A random-field ferromagnet on the triangular lattice, repeating every 16 sites

The infinite triangular lattice consists of the integer points (x, y), with metric R² = x² + xy + y². Spins σ = ±1 have H = −Σ J σσ′ − Σ η σ, with bonds on the pairs at R² = 1. The couplings have periods (4,0) and (0,4). Counting x from 0 along each row, the rows y = 0 to 3 of a cell are abcd, efgh, ijkl, mnop. Two letters name a bond, which may cross into the next cell. Unless listed, J = 1 and η = 0.

Sample 1: η = −2 on b; η = −3 on n; η = −4 on m; η = 5 on l; η = −6 on g; η = 6 on a.
Sample 2: η = −2 on h; η = 2 on n; η = −3 on j, l; η = 4 on d, i; η = 5 on g; η = −6 on k.
Sample 3: η = 3 on i, p; η = −5 on g; η = 5 on c.
Sample 4: η = 1 on h; η = 2 on c; η = −4 on f, g; η = 4 on d, j, l; η = 5 on n; η = −6 on a; η = 6 on b.

Bound each sample's ground-state energy per cell, E₀, over all configurations of the infinite lattice.

Per cell, E = −S + 2W, where S is the sum of the strengths |J| and |η|, and W is that sum over the broken (positive) terms. A path of bonds between opposite fields, written [a…b], must break a bond or an end's field. If such paths are weighted so that those through each term add to at most its strength, their total weight is at most W. Those tried here repeat no letter and have at most 6 terms.

Sample 1 has S = 74. Its shortest candidates have 3 terms ([ab], [am], [an]), and the best weights give W ≥ 3. Breaking ab, am, an in every cell would pay for these, but gives [aeb] no break. Allowing up to 4, 5 terms (19, 94 candidates) gives 10, 11.
The certificate puts weight 1 on [am], [an], [ab], [aeb], [adm], [gkl], [ghl], [lpm], [lon], [lim], [ahdg]. So E₀ ≥ −74 + 2·11 = −52.
Setting σ = −1 on the whole cell breaks a, l (a single letter is a field), so W = 11 and E₀ = −52. The shortest paths proved 27% of W.

Sample 2 has S = 77. Its shortest candidates have 3 terms ([dh], [gh], [gj], [gk], [ij], [il], [jn], [kn]), and the best weights give W ≥ 8. Breaking dh, gh, gj, gk, ij, il, jn, kn in every cell would pay for these, but gives [dpl] no break. Allowing up to 4, 5 terms (40, 176 candidates) gives 13, 14.
The certificate puts weight 1 on [gk], [gj], [gh], [ij], [il], [kn], [dhk], [dpl], [dmj], [dah], [kon], [gcol], [gfjk], [ielk]. So E₀ ≥ −77 + 2·14 = −49.
Setting σ = +1 on the whole cell breaks h, j, k, l, so W = 14 and E₀ = −49. The shortest paths proved 57% of W. A ground state can break terms with spare strength only at zero density, and here these are ab, ae, am, an, bc, be, bf, bn, bo, cd, cf, cp, dg, ef, eh, fi, hl, im, ip, jn, mn, mp, op, i.

Sample 3 has S = 64. Its shortest candidate has 3 terms ([cg]), and the best weights give W ≥ 1. Breaking cg in every cell would pay for it, but gives [cfg] no break. Allowing up to 4, 5 terms (7, 36 candidates) gives 4, 5.
The certificate puts weight 1 on [cg], [cfg], [cdg], [gji], [ghei]. So E₀ ≥ −64 + 2·5 = −54.
Setting σ = +1 on the whole cell breaks g, so W = 5 and E₀ = −54. The shortest paths proved 20% of W.

Sample 4 has S = 88. Its shortest candidates have 3 terms ([ab], [ad], [ah], [an], [bf], [cf], [cg], [dg], [fj], [gh], [gj]), and the best weights give W ≥ 10. Breaking ab, ad, an, bf, cf, cg, dg, fj, gj, h in every cell would pay for these, but gives [aeb] no break. Allowing up to 4 terms (53 candidates) gives 14.
The certificate puts weight 1 on [an], [ah], [ab], [ad], [bf], [cg], [cf], [dg], [fj], [gj], [ael], [amn], [fij], [gkj]. So E₀ ≥ −88 + 2·14 = −60.
Setting σ = +1 on the whole cell breaks a, f, g, so W = 14 and E₀ = −60. The shortest paths proved 71% of W.

All this took 0.2 s, with the cell's paths already listed.